Temple's bound by hand for the lowest S level of charges −1, −1, +4 with masses 5, 1, ∞

Particles 1, 2 and 3 have charges −1, −1, +4 and masses 5, 1, ∞, and move in continuous space. With ħ = 1,
H = p₁²/10 + p₂²/2 − 4/r₁ − 4/r₂ + 1/r₁₂,
where r₁ and r₂ are measured from particle 3.
The S sector has L = 0 and even parity. Its continuum starts at E∞ = −40, the 1s energy of the pair (1, 3). Enclose its lowest level E₁ with a single exponential, relative to the binding energy B = E∞ − E₁.

Bounds are rounded outwards (lower ones down, upper ones up). Gaps and the final percentages come from the printed numbers.

The next level. Removing the positive term 1/r₁₂ lowers the first levels to −48 (1s1s), −42 (1s2s) and −368/9 (1s3s). On 1s1s and 1s2s, r₁₂ has the matrix D ≈ [0.3846, −0.1377; −0.1377, 1.502], and by Cauchy–Schwarz 1/r₁₂ is at least the operator that is D⁻¹ on them and 0 elsewhere (Bazley's projection). Adding D⁻¹ to their energies gives [−45.312, 0.246; 0.246, −41.312], with eigenvalues −45.327 and −41.297. 1s3s and the higher states stay put, so, rounding down, E₂ ≥ −41.3. With no level in between, (H − E₁)(H + 41.3) ≥ 0, which is Temple's E₁ ≥ ⟨H⟩ − σ²/(−41.3 − ⟨H⟩) for a state with ⟨H⟩ < −41.3 and variance σ².

An uncorrelated function. Take φ = exp(−20r₁ − 3.2r₂), with θᵢ the angle at particle i:
Hφ/φ = −45.12 − 0.8/r₂ + 1/r₁₂.
Here ⟨1/r₂⟩ = 3.2 and ⟨1/r₁₂⟩ = 75280/24389, so ⟨H⟩ ≈ −45.12000 − 2.56000 + 3.08664 = −44.59336, which rounds up to −44.593. Also ⟨1/r₁₂²⟩ ≈ 17.97, ⟨1/r₂²⟩ = 20.48 and ⟨1/(r₂r₁₂)⟩ = 13824/841. The covariances of 1/r₂ and 1/r₁₂ are
[10.24, 6.560; 6.560, 8.443].
Weighted by the coefficients in Hφ/φ, the diagonal gives 6.554 + 8.443 and the cross terms −10.496, so σ² ≈ 4.50. Subtracting 4.50/3.293 gives −45.960 ≤ E₁ ≤ −44.593.

A correlated function. Take φ = exp(−20r₁ − 3.6r₂ + 0.4r₁₂):
Hφ/φ = −46.576 − 0.4/r₂ + 0.52/r₁₂ + 1.6 cos θ₁ + 1.44 cos θ₂.
Here ⟨1/r₂⟩ ≈ 3.214, ⟨1/r₁₂⟩ ≈ 3.072, ⟨cos θ₁⟩ ≈ 0.1736 and ⟨cos θ₂⟩ = 93875/97331, so ⟨H⟩ ≈ −46.5760 − 1.2856 + 1.5974 + 0.2778 + 1.3889 = −44.5975, which rounds up to −44.597. The covariances of 1/r₂, 1/r₁₂, cos θ₁ and cos θ₂ are
[10.49, 6.550, 0.3275, −0.1956; 6.550, 8.235, −0.03009, −0.1672; 0.3275, −0.03009, 0.3250, −0.008358; −0.1956, −0.1672, −0.008358, 0.01198].
Weighted by the coefficients in Hφ/φ, the diagonal gives 1.678 + 2.227 + 0.832 + 0.025 and the cross terms −3.258, so σ² ≈ 1.504. Subtracting 1.504/3.297 gives −45.054 ≤ E₁ ≤ −44.597.

For scale, a separate calculation with 111 Hylleraas terms gives −44.61348 ≤ E₁ ≤ −44.61332, whose upper end gives B ≈ 4.61. These are several choices of exp(−αr₁ − βr₂ + γr₁₂), some tuned on a coarse grid:
choice | α, β, γ | E₁ ≤ | σ² | E₁ ≥ | gap/B
hydrogenic | 20, 4, 0 | −44.203 | 12.385 | −48.47 | 0.93
tuned for ⟨H⟩ at γ = 0 | 20, 3, 0 | −44.595 | 4.70 | −46.022 | 0.31
tuned for Temple at γ = 0 | 20, 3.2, 0 | −44.593 | 4.50 | −45.960 | 0.30
tuned for ⟨H⟩ | 20, 3.4, 0.3 | −44.606 | 1.94 | −45.193 | 0.13
tuned for Temple | 20, 3.6, 0.4 | −44.597 | 1.504 | −45.054 | 0.099
exact cusps | 20, 4, 5/6 | −44.5566 | 3.532 | −45.642 | 0.24

One more term, ψ = (1 + t f) exp(−20r₁ − 3.6r₂ + 0.4r₁₂), with t chosen for the lower bound:
f | t | E₁ ≤ | σ² | E₁ ≥ | gap/B
r₁₂² | −0.14 | −44.573 | 1.39 | −44.998 | 0.092
r₁r₂ cos θ₃ | 0.48 | −44.6038 | 1.082 | −44.932 | 0.071
r₂² | 0.35 | −44.579 | 1.434 | −45.017 | 0.095
(r₁₂ − r₂) | 0.059 | −44.594 | 1.463 | −45.039 | 0.097
The table leaves out f = r₁₂, (r₁ − r₂)², r₁r₂, r₁ and r₂, each of which removes under 3% of the lower bound's error. For f = r₁r₂ cos θ₃, in Lehmann's form, E₁ ≥ −41.3 + ‖(H + 41.3)ψ‖²/⟨ψ|H + 41.3|ψ⟩ ≈ −41.3 − (12.38 − 1.608t + 1.663t²)/(3.298 + 0.02288t − 0.03049t²), which at t = 0.48 is at least −44.932.

Measured from −44.61332, that function's upper bound is 0.21% of B higher and its lower bound 6.9% lower, against 73% without repulsion. Bazley's small matrix itself gives E₁ ≥ −45.33, which is 16% lower.